²⁰⁵Pb in the i13/2–p3/2–f5/2–p1/2 shell model with a contact force, spin 3/2

²⁰⁵Pb is modelled as 23 neutrons outside an inert ¹⁸²Pb core, in the finite basis of the orbits 0i13/2, 2p3/2, 1f5/2 and 2p1/2 at ε = 0, 0.7, 1 and 1.6 MeV. They interact only through the contact force −C b³ δ(r₁ − r₂), for oscillator orbitals of length b, with C = 50 MeV. Bound E, the lowest of the 16 levels with spin I = 3/2 and either parity.

Bounds are rounded outwards (lower ones down, upper ones up). Gaps come from the printed numbers.

Some diagonal elements of the interaction V, in MeV:
p3/2–p3/2, J = 0, 2: −1.45, −0.29
p3/2–f5/2, J = 1…4: 0, −0.09, 0, −0.31
p3/2–p1/2, J = 1, 2: 0, −0.58
f5/2–f5/2, J = 0, 2, 4: −1.30, −0.30, −0.12
f5/2–p1/2, J = 2, 3: −0.32, 0
p1/2–p1/2, J = 0: −0.72
Between J = 0 pairs in i13/2, p3/2, f5/2, p1/2, V ≈ [−2.35, −0.64, −0.93, −0.45; −0.64, −1.45, −0.66, −1.02; −0.93, −0.66, −1.30, −0.46; −0.45, −1.02, −0.46, −0.72].

Average over all determinants of (i13/2)¹⁴ (p3/2)⁴ (f5/2)⁵. Pair counts times means of the unrounded V are 91·(−0.1807) for i13/2–i13/2, 56·(−0.0852) for i13/2–p3/2, 70·(−0.1013) for i13/2–f5/2, 6·(−0.4824) for p3/2–p3/2, 20·(−0.1340) for p3/2–f5/2 and 10·(−0.2590) for f5/2–f5/2. With Σε = 7.8, this centroid, taken without regard to spin, is −28.67.

H is the sum over 253 pairs of V + (ε₁ + ε₂)/22, whose lowest eigenvalues are at least −3.629 (J = 0⁺), −1.424 (J = 0⁺), −1.149 (J = 2⁺), −0.582 (J = 0⁺), −0.542 (J = 2⁺), −0.497 (J = 4⁺) and −0.318 (J = 5⁻). So E ≥ 253·(−3.629) ≥ −918.14. By Sasaki's bound one pair state holds at most (23 − 1)/2 = 11 pairs, so filling the multiplets gives E ≥ 11·(−3.629) + 11·(−1.424) + 55·(−1.149) + 11·(−0.582) + 55·(−0.542) + 99·(−0.497) + 11·(−0.318) ≥ −207.70.

Minimizing ⟨H⟩ over two-body density matrices that obey necessary conditions gives a lower bound. Coupled to good angular momentum, the matrix has 67 entries, with ⟨I²⟩ = 15/4 (which fixes the spin only on average). D, Q and G require ⟨O†O⟩ ≥ 0 for O = aa, a†a† and a†a, and T1 and T2 require ⟨O†O + OO†⟩ ≥ 0 for a†a†a† and a†a†a, in blocks labelled by the rank and parity of O. Where a row's optimum clearly violates a block not yet imposed, one is named.
conditions | blocks, largest size | E ≥ | gap | violated eigenvalue | time
D | 15, 6 | −649.26 | 16839% | G(1⁺): −50 | 40 ms
DQ | 30, 6 | −35.47 | 160% | G(1⁺): −0.33 | 60 ms
DG | 35, 9 | −31.95 | 64% | Q(0⁺): −0.69 | 90 ms
DQG | 50, 9 | −31.74 | 59% | T2(1/2⁻): −0.011 | 0.1 s
+T1 | 80, 16 | −31.74 | 59% | T2(1/2⁻): −0.011 | 0.3 s
+T2 | 115, 50 | −31.71 | 58% | – | 1 s
From above, diagonalization in the better parity sector (103 states, 0.2 s) gives −29.58. So −31.71 ≤ E ≤ −29.58 MeV, with the lower bound from the +T2 row, whose own certificate isn't printed. Gaps to that upper bound are shares of 3.68 MeV, the depth of V's lowest eigenvalue.

In the trial state, the DQG certificate's squares make up its gap of 2.16 MeV (G 99%, Q 1%). Of its 20 G blocks, these matter most. Listed, from unrounded values, are the lowest eigenvalue at the DQ optimum, the MeV lost if the block is dropped, its squares' value in the trial state, and the main transitions in its leading square.
block | eigenvalue | loss | value | transitions
(1⁺) | −0.33 | 0.46 | 1.03 | 44% p3/2→p3/2, 22% f5/2→f5/2, 13% p1/2→p1/2
(3⁺) | −0.22 | 0.10 | 0.20 | 97% i13/2→i13/2
(5⁺) | −0.15 | 0.015 | <0.001 | 100% i13/2→i13/2
(4⁻) | −0.04 | 0.011 | <0.001 | 81% f5/2→i13/2, 19% i13/2→f5/2

The orbits' occupations (uncertified), and the number of pairs in the fullest J = 0 state:
optimum | i13/2 | p3/2 | f5/2 | p1/2 | pairs
DQ | 13.27 | 3.30 | 5.09 | 1.34 | 3.32
DQG | 13.29 | 3.56 | 4.73 | 1.43 | 2.08
+T1 | 13.29 | 3.56 | 4.73 | 1.43 | 2.08
+T2 | 13.30 | 3.55 | 4.71 | 1.44 | 2.08
diagonalization | 13.59 | 2.85 | 5.12 | 1.44 | 1.66

The lowest level of each of these spins, with the same H, has these two lower bounds and upper bound:
I | DQG | +T2 | E ≤
1/2 | −31.76 | −31.75 | −30.22
3/2 | −31.74 | −31.71 | −29.58
5/2 | −31.69 | −31.64 | −30.38
7/2 | −31.62 | −31.53 | −28.49
9/2 | −31.52 | −31.38 | −28.42
11/2 | −31.36 | −31.19 | −27.56
13/2 | −31.17 | −30.95 | −29.57
These figures can't order I = 1/2, 3/2, 7/2, 9/2, 11/2 or 13/2 against I = 5/2. A mixture of the I = 1/2 and 5/2 trial states has the same ⟨I²⟩ as I = 3/2 and an energy of at most −30.28, so no further positivity condition could lift that spin's bound above that energy.